A trapped particle with a non-parabolic dispersion

(a) A particle in three dimensions has the energy K + 9r², with ħ = 1 and K = 81p⁶ + 9p²/4, where p is the size of its momentum. Enclose its lowest level, written 9E₀.
(b) Enclose its lowest level with angular momentum ℓ = 1, written 9E₀. The rest is as in (a).
(c) Enclose its lowest level with angular momentum ℓ = 3, written 9E₀. The rest is as in (a).

Bounds are rounded outwards (lower ones down, upper ones up). Gaps and percentages come from the rounded numbers as printed.

(a) In momentum space the trap acts as the kinetic energy and K as the potential. Renaming p as r and dividing by 9 gives H = −∇² + V. Here V = 9r⁶ + r²/4. The ground state has no node, so work among radial states. Here ∇²ψ = ψ″ + 2ψ′/r, with weight r².

For real W(r), integrating ‖ψ′ + Wψ‖² by parts gives H = A†A + U, with A = d/dr + W and U = V + div W − W², where div W = W′ + 2W/r (it is enough to treat ψ that vanish near r = 0). As A†A ≥ 0, E₀ ≥ inf U, and a number lies under U if the difference can be written with no negative term.

With W = ar, U = 9r⁶ + (1/4 − a²)r² + 3a, and inf U is largest near a = 2.81. For W = 3r,
  div W = 9 and W² = 9r²
  U = 9r⁶ − 35r²/4 + 9
  U − 45/8 = 9r⁶ − 35r²/4 + 27/8 = (r² − 1/2)²(9r² + 1) + 8(r² − 5/8)² ≥ 0
so E₀ ≥ 45/8 = 5.625.

With W = br³ + ar, U = (9 − b²)r⁶ − 2abr⁴ + (−a² + 5b + 1/4)r² + 3a, and inf U is largest near a = 2.44 and b = 1.72. For W = 17r³/10 + 49r/20,
  div W = 17r²/2 + 147/20 and W² = 289r⁶/100 + 833r⁴/100 + 2401r²/400
  U = 611r⁶/100 − 833r⁴/100 + 1099r²/400 + 147/20
  U − 182/25 = (611/100)r²(r² − 7/10)² + (28/125)(r² − 11/20)² + 7/3125 ≥ 0
so E₀ ≥ 182/25 = 7.28.

Upper bound. The mean energy of any trial state is at least E₀. The state ψ = e^(−ar²/2) has ⟨rⁿ⁺²⟩/⟨rⁿ⟩ = (n + 3)/(2a), and kinetic energy 3a/2. So ⟨H⟩ = 3a/2 + 945/(8a³) + 3/(8a), which has a minimum near a = 3.94, and a = 4 gives E₀ ≤ 6 + 945/512 + 3/32 = 4065/512 < 7.940.

A more flexible state does better. Take ψ = (1 + 3r²)φ with φ = e^(−3r²), so that ψ′/φ = −18r³. Averaging over the normalized φ², ⟨rⁿ⁺²⟩/⟨rⁿ⟩ = (n + 3)/12, so ⟨r²⟩ = 1/4, ⟨r⁴⟩ = 5/48, ⟨r⁶⟩ = 35/576, ⟨r⁸⟩ = 35/768 and ⟨r¹⁰⟩ = 385/9216. Then
  norm = ⟨9r⁴ + 6r² + 1⟩ = 15/16 + 3/2 + 1 = 55/16
  kinetic = ⟨324r⁶⟩ = 315/16
  potential = ⟨81r¹⁰ + 54r⁸ + 45r⁶/4 + 3r⁴/2 + r²/4⟩ = 3465/1024 + 315/128 + 175/256 + 5/32 + 1/16 = 6909/1024
and E₀ ≤ (315/16 + 6909/1024)/(55/16) = 27069/3520 < 7.691.

So 7.280 ≤ E₀ ≤ 7.691, a gap of 5.4% of the zero-point energy. Numerically (uncertified) E₀ ≈ 7.6180. On the same scale the lower bounds 5.625 and 7.280 miss it by 26% and 4.4%, and the upper bounds 7.940 and 7.691 by 4.2% and 0.96%.

(b) Here V = 9r⁶ + r²/4. Writing ψ = rYf(r), with Y a spherical harmonic, makes f a radial function in 5 dimensions, with ∇²f = f″ + 4f′/r and weight r⁴.

For real W(r), integrating ‖f′ + Wf‖² by parts gives H = A†A + U, with A = d/dr + W and U = V + div W − W², where div W = W′ + 4W/r (it is enough to treat f that vanish near r = 0).

With W = ar, U = 9r⁶ + (1/4 − a²)r² + 5a, and inf U is largest near a = 3.62. For W = 4r,
  div W = 20 and W² = 16r²
  U = 9r⁶ − 63r²/4 + 20
  U − 71/6 = 9r⁶ − 63r²/4 + 49/6 = 9r²(r² − 2/3)² + 12(r² − 79/96)² + 31/768 ≥ 0
so E₀ ≥ 71/6 > 11.83.

Upper bound. The state f = e^(−ar²/2) has ⟨rⁿ⁺²⟩/⟨rⁿ⟩ = (n + 5)/(2a), and kinetic energy 5a/2. So ⟨H⟩ = 5a/2 + 2835/(8a³) + 5/(8a), which has a minimum near a = 4.55, and a = 5 gives E₀ ≤ 25/2 + 567/200 + 1/8 = 773/50 = 15.46.

A more flexible state does better. Take f = (1 + 2r²)φ with φ = e^(−3r²), so that f′/φ = −12r³ − 2r. Averaging over the normalized φ², ⟨rⁿ⁺²⟩/⟨rⁿ⟩ = (n + 5)/12, so ⟨r²⟩ = 5/12, ⟨r⁴⟩ = 35/144, ⟨r⁶⟩ = 35/192, ⟨r⁸⟩ = 385/2304 and ⟨r¹⁰⟩ = 5005/27648. Then
  norm = ⟨4r⁴ + 4r² + 1⟩ = 35/36 + 5/3 + 1 = 131/36
  kinetic = ⟨144r⁶ + 48r⁴ + 4r²⟩ = 105/4 + 35/3 + 5/3 = 475/12
  potential = ⟨36r¹⁰ + 36r⁸ + 10r⁶ + r⁴ + r²/4⟩ = 5005/768 + 385/64 + 175/96 + 35/144 + 5/48 = 33875/2304
and E₀ ≤ (475/12 + 33875/2304)/(131/36) = 125075/8384 < 14.92.

So 11.83 ≤ E₀ ≤ 14.92, a gap of 21% of the height above the bottom of the well. Numerically (uncertified) E₀ ≈ 14.809. On the same scale the lower bound misses it by 20%, and the upper bounds 15.46 and 14.92 by 4.4% and 0.75%.

(c) Here V = 9r⁶ + r²/4. Writing ψ = r³Yf(r), with Y a spherical harmonic, makes f a radial function in 9 dimensions, with ∇²f = f″ + 8f′/r and weight r⁸.

For real W(r), integrating ‖f′ + Wf‖² by parts gives H = A†A + U, with A = d/dr + W and U = V + div W − W², where div W = W′ + 8W/r (it is enough to treat f that vanish near r = 0).

With W = ar, U = 9r⁶ + (1/4 − a²)r² + 9a, and inf U is largest near a = 4.84. For W = 5r,
  div W = 45 and W² = 25r²
  U = 9r⁶ − 99r²/4 + 45
  U − 175/6 = 9r⁶ − 99r²/4 + 95/6 = 9r²(r² − 1)² + 18(r² − 15/16)² + 5/384 ≥ 0
so E₀ ≥ 175/6 > 29.16.

Upper bound. The state f = e^(−ar²/2) has ⟨rⁿ⁺²⟩/⟨rⁿ⟩ = (n + 9)/(2a), and kinetic energy 9a/2. So ⟨H⟩ = 9a/2 + 11583/(8a³) + 9/(8a), which has a minimum near a = 5.59, and a = 6 gives E₀ ≤ 27 + 429/64 + 3/16 = 2169/64 < 33.90.

A more flexible state does better. Take f = (1 + 5r²)φ with φ = e^(−15r²/4), so that f′/φ = 5r/2 − 75r³/2. Averaging over the normalized φ², ⟨rⁿ⁺²⟩/⟨rⁿ⟩ = (n + 9)/15, so ⟨r²⟩ = 3/5, ⟨r⁴⟩ = 11/25, ⟨r⁶⟩ = 143/375, ⟨r⁸⟩ = 143/375 and ⟨r¹⁰⟩ = 2431/5625. Then
  norm = ⟨25r⁴ + 10r² + 1⟩ = 11 + 6 + 1 = 18
  kinetic = ⟨5625r⁶/4 − 375r⁴/2 + 25r²/4⟩ = 2145/4 − 165/2 + 15/4 = 915/2
  potential = ⟨225r¹⁰ + 90r⁸ + 61r⁶/4 + 5r⁴/2 + r²/4⟩ = 2431/25 + 858/25 + 8723/1500 + 11/10 + 3/20 = 103969/750
and E₀ ≤ (915/2 + 103969/750)/18 = 223547/6750 < 33.12.

So 29.16 ≤ E₀ ≤ 33.12, a gap of 12% of the height above the bottom of the well. Numerically (uncertified) E₀ ≈ 32.950. On the same scale the lower bound misses it by 12%, and the upper bounds 33.90 and 33.12 by 2.9% and 0.52%.